A stack of six layers of electrons

Fermions with the Coulomb interaction fill parallel planes, each with density 1/(πr_s²) and a neutralizing background in that plane, with no tunnelling. In Hartree units, we bound the ground-state energy per particle, ε, for d = 0.5, 1 and 2.

Layer | Height z | Charge | r_s | Flavours | Principal masses
1 | 0 | −1 | 0.8 | 6 | 5, 25
2 | d | −1 | 1.5 | 4 | 2, 10
3 | 3d | −1 | 1 | 1 | 1
4 | 4d | −1 | 1 | 4 | 1
5 | 5d | −1 | 0.8 | 1 | 2
6 | 7d | −1 | 1.5 | 1 | 0.5, 4.5

Bounds on ε are rounded outwards (lower ones down, upper ones up). Gaps and the trial's gain come from the printed numbers.

A layer with ν flavours has kinetic energy at least t = 1/(ν m r_s²), and its Fermi sea has the exchange energy −8/(3π√ν r_s), with m the masses' geometric mean and exchange reduced by the ellipse. From above, each layer is independently a sea, a polarized sea or a crystal (a polarized determinant of Gaussians on a triangular lattice). Let x be its share of the particles.

Layer | Share x | t | Exchange | Best state | Kinetic | Potential
1 | 225/866 | 0.02329 | −0.416 | crystal | 0.2378 | −1.1478
2 | 64/866 | 0.02485 | −0.272 | polarized | 0.0994 | −0.5438
3 | 144/866 | 1.00000 | −0.849 | sea | 1.0000 | −0.8488
4 | 144/866 | 0.25000 | −0.424 | sea | 0.2500 | −0.4244
5 | 225/866 | 0.78125 | −1.06 | sea | 0.7813 | −1.0610
6 | 64/866 | 0.29630 | −0.526 | sea | 0.2963 | −0.5259
So Σxt = 0.44062 and ε ≤ −0.362.

From below (Onsager, Lieb–Narnhofer), smear each charge of layer i, and its background, over a ball of radius Rᵢ, and let zᵢⱼ be the layers' distances. By Newton's theorem that can only lower repulsion. The smeared energy is positive, once the self-energies 3x/(5R) are added. A sheet's potential is −2πn|z|, so unsmearing the backgrounds costs xᵢ⟨|zᵢⱼ + h − h′| − zᵢⱼ⟩/r_s,j² for each ordered pair of layers, h and h′ being heights in their balls. Within a layer that's 18xR/(35r_s²). For hollow shells 3/5 and 18/35 become 1/2 and 2/3.

d = 0.5 | 1 | 2 | 3 | 4 | 5 | 6
R | 0.8 | 0.85 | 0.8 | 0.7 | 0.71 | 1.15
R/r_s | 1.0 | 0.57 | 0.80 | 0.70 | 0.89 | 0.77
self-energy | 0.19486 | 0.05217 | 0.12471 | 0.14253 | 0.21956 | 0.03856
own background | 0.16702 | 0.01436 | 0.06841 | 0.05986 | 0.14823 | 0.01943
The overlap 4–5 (0.7 + 0.71 > 0.5) costs 0.03000, 3–4 (0.8 + 0.7 > 0.5) costs 0.02371, 1–2 (0.8 + 0.85 > 0.5) costs 0.02190, 5–6 (0.71 + 1.15 > 1) costs 0.00425 and 3–5 (0.8 + 0.71 > 1) costs 0.00164. The remaining overlaps 1–3, 2–3, 2–4 and 4–6 together cost 0.00109. So ε ≥ 0.44062 − 0.77239 − 0.47731 − 0.08259, which certifies −0.892.

d = 1 | 1 | 2 | 3 | 4 | 5 | 6
R | 0.83 | 1.13 | 0.97 | 0.89 | 0.82 | 1.59
R/r_s | 1.0 | 0.75 | 0.97 | 0.89 | 1.0 | 1.1
self-energy | 0.18782 | 0.03924 | 0.10285 | 0.11210 | 0.19011 | 0.02789
own background | 0.17329 | 0.01909 | 0.08295 | 0.07611 | 0.17120 | 0.02686
The overlap 3–4 (0.97 + 0.89 > 1) costs 0.00560, 1–2 (0.83 + 1.13 > 1) costs 0.00553, 4–5 (0.89 + 0.82 > 1) costs 0.00488 and 5–6 (0.82 + 1.59 > 2) costs 0.00005. The remaining overlap 2–3 costs less than 0.00001. So ε ≥ 0.44062 − 0.66001 − 0.54950 − 0.01607, which certifies −0.785.

d = 2 | 1 | 2 | 3 | 4 | 5 | 6
R | 0.86 | 1.59 | 1.08 | 1.08 | 0.86 | 1.62
R/r_s | 1.1 | 1.1 | 1.1 | 1.1 | 1.1 | 1.1
self-energy | 0.18127 | 0.02789 | 0.09238 | 0.09238 | 0.18127 | 0.02737
own background | 0.17955 | 0.02686 | 0.09236 | 0.09236 | 0.17955 | 0.02737
The overlap 1–2 (0.86 + 1.59 > 2) costs 0.00007. The remaining overlap 3–4 costs less than 0.00001. So ε ≥ 0.44062 − 0.60256 − 0.59805 − 0.00008, which certifies −0.761.

ε ≥ | d = 0.5 | d = 1 | d = 2
equal shells | −0.964 (R = 0.61) | −0.850 (R = 0.72) | −0.830 (R = 0.79)
unequal shells | −0.950 | −0.834 | −0.808
unequal balls | −0.892 | −0.785 | −0.761
best gap/0.803, the trial's gain over Σxt | 66% | 53% | 50%